Bounds along a uniform stretch of H₆⁴⁺ (triangular prism)

Two electrons move in the continuum around fixed nuclei: a right triangular prism with every edge R has H(1), H(2) and H(3) at its base, and H(4), H(5) and H(6) above them in that order. In atomic units Ĥ = h₁ + h₂ + 1/r₁₂ + 13.2426…/R, with h = −∇²/2 − 1/r_H(1) − 1/r_H(2) − 1/r_H(3) − 1/r_H(4) − 1/r_H(5) − 1/r_H(6), and the last term of Ĥ is the Coulomb energy among the centres. A third electron is also added, with its own h and repulsions. The point group is D3h, with H(1) at (0.58, 0, −0.50)R and the others placed by symmetry. Enclose the lowest singlet, triplet, doublet and quartet at R = 1.25, 2 and 3, and the two-electron levels between those sizes.

Bounds are rounded outwards (lower ones down, upper ones up), with a²L rounded down and the tangents' coefficients up. Gaps come from the printed numbers.

Certified lower bounds on the lowest few levels of h are:

R | 1a₁′ | 1a₂″ | 1e′ | 1e″ | 2a₁′
1.25 | −4.615 | −3.342 | −3.136 | −2.046 | −2.127
2 | −3.1969 | −2.6095 | −2.4723 | −1.9284 | −1.7233
3 | −2.2891 | −2.0190 | −1.9383 | −1.7020 | −1.4315

The electrons' repulsion is positive, so filling those levels gives a lower bound, called bare. Bazley's bound restores part of the repulsion, by the Cauchy–Schwarz inequality 1/r₁₂ ≥ (Q r₁₂ Q)⁻¹ on a set Q of orbital pairs. Correlated Gaussians give the upper bound. If that lies below Bazley's bound ρ on the next level of the same symmetry (or a later one, if several are treated together), their residual, weighted by the inverse kinetic energy, gives a third lower bound (Temple and Lehmann). The lowest singlet has no node and so is totally symmetric, while for other spins the lower bounds are taken over every symmetry and Gaussians are tried in the likeliest. The leading configurations' weights are uncertified. These first tables omit the Coulomb energy among the centres, and give in brackets the gap to the upper bound as a share of the trial function's mean electron repulsion W.

R | lowest singlet found | W | bare | Bazley | ρ | best enclosure
1.25 | ¹A₁′ (1a₁′)² 97% | 0.822 | −9.230 | −8.383 (4.9%) | −6.208 | [−8.3427639, −8.3427411] (0.0028%)
2 | ¹A₁′ (1a₁′)² 96% | 0.544 | −6.3938 | −5.8127 (3.3%) | −4.746 | [−5.7949986, −5.7949571] (0.0076%)
3 | ¹A₁′ (1a₁′)² 93% | 0.361 | −4.5782 | −4.1782 (2.3%) | −3.687 | [−4.1700947, −4.1700733] (0.0059%)

R | lowest triplet found | W | bare | Bazley | ρ | best enclosure
1.25 | ³A₂″ 1a₁′ 1a₂″ 99% | 0.591 | −7.957 | −7.363 (2.9%) | −5.839 | [−7.3458220, −7.3457606] (0.010%)
2 | ³A₂″ 1a₁′ 1a₂″ 99% | 0.416 | −5.8064 | −5.3840 (2.0%) | −4.245 | [−5.3756406, −5.3755798] (0.015%)
3 | ³A₂″ 1a₁′ 1a₂″ 98% | 0.293 | −4.3081 | −4.0076 (1.6%) | −3.354 | [−4.0027885, −4.0027763] (0.0042%)

R | lowest doublet found | W | bare | Bazley | ρ | best enclosure
1.25 | ²A₂″ | 2.048 | −12.572 | −10.441 (4.2%) | −9.243 | [−10.3730, −10.3549] (0.88%)
2 | ²A₂″ | 1.424 | −9.0033 | −7.497 (3.2%) | −6.723 | [−7.4709, −7.4514] (1.4%)
3 | ²A₂″ | 0.988 | −6.5972 | −5.530 (2.2%) | −4.989 | [−5.5188, −5.5079] (1.1%)

R | lowest quartet found | W | bare | Bazley | ρ | best enclosure
1.25 | ⁴E″ | 1.702 | −11.093 | −9.341 (2.6%) | −8.311 | [−9.3341, −9.2959] (2.2%)
2 | ⁴E″ | 1.233 | −8.2787 | −7.005 (2.0%) | −6.404 | [−6.9938, −6.9806] (1.1%)
3 | ⁴E″ | 0.887 | −6.2464 | −5.326 (1.7%) | −5.037 | [−5.326, −5.3111] (1.7%)

R | triplet − singlet with Bazley's bounds | with the best
1.25 | [0.9797411, 1.0372394] | [0.9969191, 0.9970033]
2 | [0.4109571, 0.4371202] | [0.4193165, 0.4194188]
3 | [0.1624733, 0.1754237] | [0.1672848, 0.1673184]

Scaling lengths by R turns R²Ĥ into a kinetic energy plus R times a fixed potential, so for the total energy R²E is concave. At each size a, adding the centres' unrounded energy gives totals L ≤ E ≤ U. Chords of a²L bound R²E from below, and the trial function, of kinetic energy T, gives the tangent a²T + a(U − T)R from above. U is raised by 0.0001, which covers the rounding of T for R ≥ a/2.

a | singlet [L, U] | T | a²L | tangent | halfway to the next size
1.25 | [2.2513, 2.2515] | 2.1116 | 3.5176 | 3.2994 + 0.1749R | E(1.625) ∈ [1.291, 1.348]
2 | [0.8263, 0.8265] | 1.1627 | 3.3052 | 4.6508 − 0.6724R | E(2.5) ∈ [0.440, 0.475]
3 | [0.2441, 0.2443] | 0.7567 | 2.1969 | 6.8103 − 1.5372R | —

a | triplet [L, U] | T | a²L | tangent | halfway to the next size
1.25 | [3.2482, 3.2485] | 2.7807 | 5.0753 | 4.3449 + 0.5848R | E(1.625) ∈ [1.904, 1.987]
2 | [1.2456, 1.2459] | 1.5962 | 4.9824 | 6.3848 − 0.7006R | E(2.5) ∈ [0.694, 0.739]
3 | [0.4114, 0.4116] | 1.0176 | 3.7026 | 9.1584 − 1.8180R | —